Replacing an exponential by a rational function for an exponential well in four dimensions

(a) A particle in four dimensions has H = −∇² + V with V = −4/r − 40e^(−r) (ħ²/2m = 1). E₀ is its lowest energy with angular momentum ℓ = 2. Enclose E₀ using only rational arithmetic for the lower bound.
(b) As in (a), with V = −4/r − 80e^(−r).
(c) As in (a), with V = −4/r − 150e^(−r).

Bounds are rounded outwards (lower ones down, upper ones up). Gaps and percentages come from the rounded numbers as printed.

(a) Writing ψ = r²Yf(r), with Y a spherical harmonic, makes f a radial function in 8 dimensions, with ∇²f = f″ + 7f′/r and weight r⁷.

For real W(r), integrating ‖f′ + Wf‖² by parts gives H = A†A + U, with A = d/dr + W and U = V + div W − W², where div W = W′ + 7W/r (it is enough to treat f that vanish near r = 0). As A†A ≥ 0, E₀ ≥ inf U, and a number lies under U if the difference can be written with no negative term. Cutting the series of e^r makes the well deeper, so V may be replaced by a rational function under it.

With V ≥ −4/r − 40/(1 + r) and W = 3,
  div W − W² = −3(3r − 7)/r
  r(r + 1)(U + 14) = 5r² − 18r + 17 = 5(r − 9/5)² + 4/5 ≥ 0
so E₀ ≥ −14.

With V ≥ −4/r − 40/(1 + r + r²/2) and W = 5/2,
  div W − W² = −5(5r − 14)/(4r)
  r(r² + 2r + 2)(U + 53/6) = 31r³/12 + 56r²/3 − 287r/6 + 27 = (31/12)r(r − 1)² + (143/6)(r − 55/52)² + 421/1248 ≥ 0
so E₀ ≥ −53/6 > −8.84.

With V ≥ −4/r − 40/(1 + r + r²/2 + r³/6) and W = 8/3,
  div W − W² = −8(8r − 21)/(9r)
  r(r³ + 3r² + 6r + 6)(U + 15/2) = 7r⁴/18 + 95r³/6 + 139r²/3 − 449r/3 + 88 = (r − 1)²(7r²/18 + 299r/18 + 283/6) + 32(r − 9/8)² + r/18 + 1/3 ≥ 0
so E₀ ≥ −15/2 = −7.5.

Upper bound. With the true V, f = e^(−ar) has ⟨H⟩ = a² − 8a/7 − 40(2a/(2a + 1))⁸, least near a = 2.86. For a = 3, E₀ ≤ 9 − 24/7 − 40(6/7)⁸ < −6.08.

So −7.50 ≤ E₀ ≤ −6.08, a gap of 17% of the kinetic energy (8.33). Numerically (uncertified) E₀ ≈ −6.187. On the same scale the lower bounds −14.00, −8.84 and −7.50 miss it by 94%, 32% and 16%, and the upper by 1.3%.

(b) With V ≥ −4/r − 80/(1 + r) and W = 3,
  div W − W² = −3(3r − 7)/r
  r(r + 1)(U + 129/4) = 93r²/4 − 159r/4 + 17 = (93/4)(r − 53/62)² + 5/496 ≥ 0
so E₀ ≥ −129/4 = −32.25.

With V ≥ −4/r − 80/(1 + r + r²/2) and W = 2(8r + 1)/(r² + 2r + 2),
  div W − W² = −2(80r³ − 85r² − 138r − 14)/(r(r² + 2r + 2)²)
  r(r² + 2r + 2)²(U + 24) = 24r⁵ + 92r⁴ − 144r³ + 10r² + 20r + 12 = (r − 5/6)²(24r³ + 132r² + 178r/3 + 155/9) + 15r/2 + 13/324 ≥ 0
so E₀ ≥ −24.

With V ≥ −4/r − 80/(1 + r + r²/2 + r³/6) and W = 4,
  div W − W² = −4(4r − 7)/r
  r(r³ + 3r² + 6r + 6)(U + 112/5) = 32r⁴/5 + 216r³/5 + 552r²/5 − 1488r/5 + 144 = (r − 3/4)²(32r²/5 + 264r/5 + 17/20) + (3703/20)(r − 81/92)² ≥ 0
so E₀ ≥ −112/5 = −22.4.

Upper bound. With the true V, f = e^(−ar) has ⟨H⟩ = a² − 8a/7 − 80(2a/(2a + 1))⁸, least near a = 4.02. For a = 4, E₀ ≤ 16 − 32/7 − 80(8/9)⁸ < −19.75.

So −22.40 ≤ E₀ ≤ −19.75, a gap of 16% of the kinetic energy (16.3). Numerically (uncertified) E₀ ≈ −20.061. On the same scale the lower bounds −32.25, −24.00 and −22.40 miss it by 75%, 24% and 14%, and the upper by 1.9%.

(c) With V ≥ −4/r − 150/(1 + r) and W = 2(4r + 1)/(r + 1),
  div W − W² = −2(32r³ − 12r² − 36r − 7)/(r(r + 1)²)
  r(r + 1)²(U + 271/4) = 15r³/4 + 11r²/2 − 73r/4 + 10 = (r − 1)²(15r/4 + 9) + 4(r − 1/2)² ≥ 0
so E₀ ≥ −271/4 > −67.8.

With V ≥ −4/r − 150/(1 + r + r²/2) and W = 2(12r + 1)/(r² + 2r + 2),
  div W − W² = −2(216r³ − 125r² − 202r − 14)/(r(r² + 2r + 2)²)
  r(r² + 2r + 2)²(U + 56) = 56r⁵ + 220r⁴ − 300r³ + 66r² − 4r + 12 = (r − 2/3)²(56r³ + 884r²/3 + 68r + 694/27) + 4r/81 + 140/243 ≥ 0
so E₀ ≥ −56.

Upper bound. With the true V, f = e^(−ar) has ⟨H⟩ = a² − 8a/7 − 150(2a/(2a + 1))⁸, least near a = 5.31. For a = 5, E₀ ≤ 25 − 40/7 − 150(10/11)⁸ < −50.6.

So −56.0 ≤ E₀ ≤ −50.6, a gap of 19% of the kinetic energy (28.4). Numerically (uncertified) E₀ ≈ −51.66. On the same scale the lower bounds −67.8 and −56.0 miss it by 57% and 15%, and the upper by 3.7%.